The mixture A₂₀B₆ in a two-dimensional trap, with Gaussian forces

20 bosons A of mass 6 and six bosons B of mass 1 move in ℝ², each with p²/2m + ½mx² (ħ = ω = 1). A pair at distance r has V = −0.1 exp(−r²) for AA, V = −0.3 exp(−r²) for AB and V = 0.1 exp(−r²) for BB. E is the ground-state energy.

Bounds, including those on the pairs' levels, are rounded outwards (lower ones down, upper ones up). The gap and percentages come from the printed numbers.

The total mass is 120 + 6 = 126. Post's identity makes H − 1 a sum of pair terms ½wp² + ½kr² + V, with k = mm′/126 and w = (m + m′)²/(126mm′). Bazley's projection certifies their levels.
pair | number | k | w | √(wk) | first order | level ≥
AA | 190 | 2/7 | 2/63 | 0.09524 | 0.0952 − 0.0750 | 0.0185
AB | 120 | 1/21 | 7/108 | 0.05556 | 0.0556 − 0.1385 | −0.1251
BB | 15 | 1/126 | 2/63 | 0.01587 | 0.0159 + 0.0333 | 0.0335
So E ≥ 1 + 190 × 0.0185 − 120 × 0.1251 + 15 × 0.0335 = −9.9945.

The internal kinetic energy of A₂₀ and B₆ can be reshared, since any normalized mix of pᵢ − P/N, pⱼ − P′/N′ and two species' relative momentum is conjugate to r, with P and P′ their total momenta. A share s from N bosons of total mass M gives like pairs w = 4s/M, and n unlike pairs √w = Σ√(s(N − 1)²/Mn) + √((M + M′)²/126MM′n). A gives 0.823 (was 20/21) to AA and 0.177 (was 1/21) to AB; B gives 0.991 (was 20/21) to AB and 0.009 (was 1/21) to BB (0.35 s to optimize).
pair | w, rounded down | √(wk) | first order | level ≥
AA | 0.823 × 1/30 ≥ 0.027433 | 0.08853 | 0.0885 − 0.0763 | 0.0105
AB | [√(0.177 × 361/14400) + √(0.991 × 5/144) + √(7/4800)]² ≥ 0.084273 | 0.063348 | 0.0633 − 0.1287 | −0.1052
BB | 0.009 × 2/3 ≥ 0.0060000 | 0.006901 | 0.0069 + 0.0535 | 0.0248
Now E ≥ 1 + 190 × 0.0105 − 120 × 0.1052 + 15 × 0.0248 = −9.2570.

From above take exp(−½Σar²), with a = 0.35 for AA, 0.12 for AB and −0.0008 for BB. A pair has ⟨r²⟩ = R and ⟨exp(−r²)⟩ = (1 + R)^(−1), where R is its resistance in a network of conductances a. Modes within A have stiffness 20 × 0.35 + 6 × 0.12 = 7.72 and within B have stiffness 20 × 0.12 − 6 × 0.0008 = 2.3952. Energies are rounded up.
pair | R | (1/2)a(1/m + 1/m′) | (1/2)kR | ⟨V⟩ | all such pairs
AA | 2/7.72 ≈ 0.25907 | 0.05834 | 0.03701 | −0.07942 | 3.02670
AB | (19/20)/7.72 + (5/6)/2.3952 + 1/14.40 ≈ 0.5404 | 0.07000 | 0.01287 | −0.19475 | −13.42560
BB | 2/2.3952 ≈ 0.8350 | −0.00080 | 0.00332 | 0.05450 | 0.85530
With the centre of mass, E ≤ −8.5436.

So −9.2570 ≤ E ≤ −8.5436. The gap 0.7134 is 1.8% of the trial state's Σ|⟨V⟩| = 39.3, and resharing closed 51% of Post's. Gaussians of the unrounded widths overshoot the reshared levels by totals of 0.0068 for AA, 0.1548 for AB and 0.5492 for BB, leaving 0.0026 for the trial state's extra kinetic energy and rounding. Attraction wins, as E is below the free 26. Without the trap this state has internal energy −18.169 or less, so some of the atoms bind by themselves.

Changing only AB gives:
V for AB | A's share to AB | Post | reshared | upper
0.3 exp(−r²) | 0.022 | 21.505 | 21.562 | 24.223
−0.15 exp(−r²) | 0.098 | 1.861 | 2.019 | 2.558
−0.6 exp(−r²) | 0.321 | −36.659 | −34.248 | −33.352